Where are the electrons of Es⁴¹⁺?

The einsteinium ion Es⁴¹⁺ has 58 electrons and a fixed nucleus, with H = Σᵢ(−½∇ᵢ² − 99/rᵢ) + W (continuum, nonrelativistic, atomic units), where W sums 1/rᵢⱼ over 1653 pairs. Let n count the electrons within R of the nucleus. Bound ⟨n⟩ in an exact ground state, of energy E, for R = 0.02, 0.069, 0.18, 0.33 and 0.53 bohr.

Bounds are rounded outwards (lower ones down, upper ones up). The gap and percentages come from the printed numbers.

The Hartree–Fock determinant [Kr] 4d¹⁰ 4f¹² ³H gives E ≤ −29648. So for any number t, a lower bound L on H + tn gives, in the ground state, t⟨n⟩ ≥ L − E ≥ L + 29648. Smearing the 58 electrons to Gaussians of width s lowers their repulsion, and their difference from a screening charge (charges q shaped like exp(−r²/a²)) has a positive Coulomb energy. Dropping that square gives Onsager's inequality W ≥ Σᵢu(rᵢ) − D, with u(r) = maxₛ[Σq erf(r/√(a² + s²))/r − 1/(√(2π)s)] and D = ΣΣqq′/√(π(a² + a′²)). That leaves independent electrons, whose lowest levels we add up. At t = 0, (q, a) = (1.6, 0.014), (5.6, 0.041), (15.4, 0.1), (35.4, 0.26) gives D ≤ 7959.71 (the unrounded sum of self-energies near 72.9, 305, 946, 1923 and cross terms near 233, 275, 245, 900, 850, 2208). At a few radii, with one term for each Gaussian and the smeared electron's self-energy last, adding the terms as rounded:

r | best s | u(r) | screened charge 99 − ru
0.01 | 0.011 | 92 + 146 + 172 + 153 − 36 = 527 | 93.7
0.02 | 0.013 | 69 + 137 + 170 + 153 − 31 = 498 | 89.0
0.05 | 0.022 | 31.8 + 97.6 + 157.1 + 151.2 − 18.1 = 419.6 | 78.0
0.1 | 0.035 | 16.0 + 55.5 + 126.0 + 145.2 − 11.4 = 331.3 | 65.9
0.2 | 0.061 | 8.0 + 28.0 + 75.8 + 125.7 − 6.5 = 231.0 | 52.8
0.5 | 0.16 | 3.20 + 11.20 + 30.79 + 69.35 − 2.49 = 112.05 | 43.0

Lower bounds on the filled levels of −½∇² − 99/r + u are 1s² −4388.87, 2s² −824.74, 2p⁶ −803.90, 3s² −255.54, 3p⁶ −244.79, 3d¹⁰ −224.16, 4s² −104.98, 4p⁶ −99.78, 4d¹⁰ −89.95, 4f¹² −76.45, so E ≥ −22097.58 − 7959.71 ≥ −30058. That gap, 410 or 1.4% of the upper bound's size, gets divided by t, so t can't be small, while a large t distorts the atom.

The term tn is a barrier of radius R for t > 0, which bounds the count from below, and a well for t < 0, which bounds it from above. The screening is refitted each time. The table has the best t tried from a round series, and, if that gives information, a smaller and a larger one.

R | t | L | count
0.02 | 1000 | −28168 | ≥ 1.4
0.02 | 2000 | −26472 | ≥ 1.5
0.02 | 5000 | −22833 | ≥ 1.3
0.02 | −1000 | −32153 | ≤ 2.6
0.02 | −2000 | −34490 | ≤ 2.5
0.02 | −5000 | −43732 | ≤ 2.9
0.069 | 200 | −28123 | ≥ 7.6
0.069 | 500 | −25585 | ≥ 8.1
0.069 | 1000 | −22625 | ≥ 7.0
0.069 | −150 | −31645 | ≤ 13.4
0.069 | −300 | −33365 | ≤ 12.4
0.069 | −700 | −38723 | ≤ 13.0
0.18 | 70 | −28156 | ≥ 21.3
0.18 | 150 | −26197 | ≥ 23.0
0.18 | 300 | −23473 | ≥ 20.5
0.18 | −50 | −31530 | ≤ 37.7
0.18 | −100 | −33118 | ≤ 34.7
0.18 | −200 | −36733 | ≤ 35.5
0.33 | 30 | −28729 | ≥ 30.6
0.33 | 70 | −27216 | ≥ 34.7
0.33 | 150 | −24701 | ≥ 32.9
0.33 | −70 | −33614 | ≤ 56.7
0.33 | −150 | −37998 | ≤ 55.7
0.33 | −300 | −46472 | ≤ 56.1
0.53 | 20 | −28921 | ≥ 36.3
0.53 | 50 | −27331 | ≥ 46.3
0.53 | 100 | −25302 | ≥ 43.4
0.53 | −1000 | −87984 | ≤ 58.4 (no information)

For the barrier of height 500 and radius 0.069, (q, a) = (1.7, 0.016), (4.1, 0.044), (17.3, 0.12), (34.4, 0.27) gives D ≤ 7134.75 and, per electron, the lower bounds 1s² −3952.18, 2s² −602.21, 2p⁶ −517.93, 3s² −214.09, 3d¹⁰ −207.50, 3p⁶ −198.27, 4s² −94.43, 4p⁶ −88.93, 4d¹⁰ −84.88, 4f¹² −80.80, so H + tn ≥ −18450.00 − 7134.75 ≥ −25585. Hence ⟨n⟩ ≥ (−25585 + 29648)/500 ≥ 8.1. Keeping the screening of t = 0 would give only 7.9.

For the well of depth 300 and radius 0.069, (q, a) = (1.6, 0.014), (6.8, 0.041), (14.4, 0.091), (35.1, 0.25) gives D ≤ 8530.58 and, per electron, the lower bounds 1s² −4649.84, 2p⁶ −1020.97, 2s² −1006.00, 3s² −272.12, 3p⁶ −259.74, 3d¹⁰ −257.43, 4s² −109.02, 4p⁶ −103.56, 4d¹⁰ −98.82, 4f¹² −74.32, so H + tn ≥ −24833.92 − 8530.58 ≥ −33365. Hence ⟨n⟩ ≤ (−33365 + 29648)/(−300) ≤ 12.4.

Taking the best rows, and that the count lies between 0 and 58:

R | subshells with ⟨r⟩ < R | determinant's count | certified count | enclosed charge 99 − ⟨n⟩
0.02 | 1s | 2.0 | 1.5 to 2.5 | 96.5 to 97.5
0.069 | 1s 2s 2p | 10.1 | 8.1 to 12.4 | 86.6 to 90.9
0.18 | 1s 2s 2p 3s 3p 3d | 28.1 | 23.0 to 34.7 | 64.3 to 76.0
0.33 | 1s 2s 2p 3s 3p 3d 4s 4p 4d 4f | 46.2 | 34.7 to 55.7 | 43.3 to 64.3
0.53 | 1s 2s 2p 3s 3p 3d 4s 4p 4d 4f | 57.1 | 46.3 to 58.0 | 41.0 to 52.7

The intervals span 50%, 43%, 42%, 45% and 20% of the determinant's counts. On average at most 11.7 electrons lie beyond 0.53 bohr.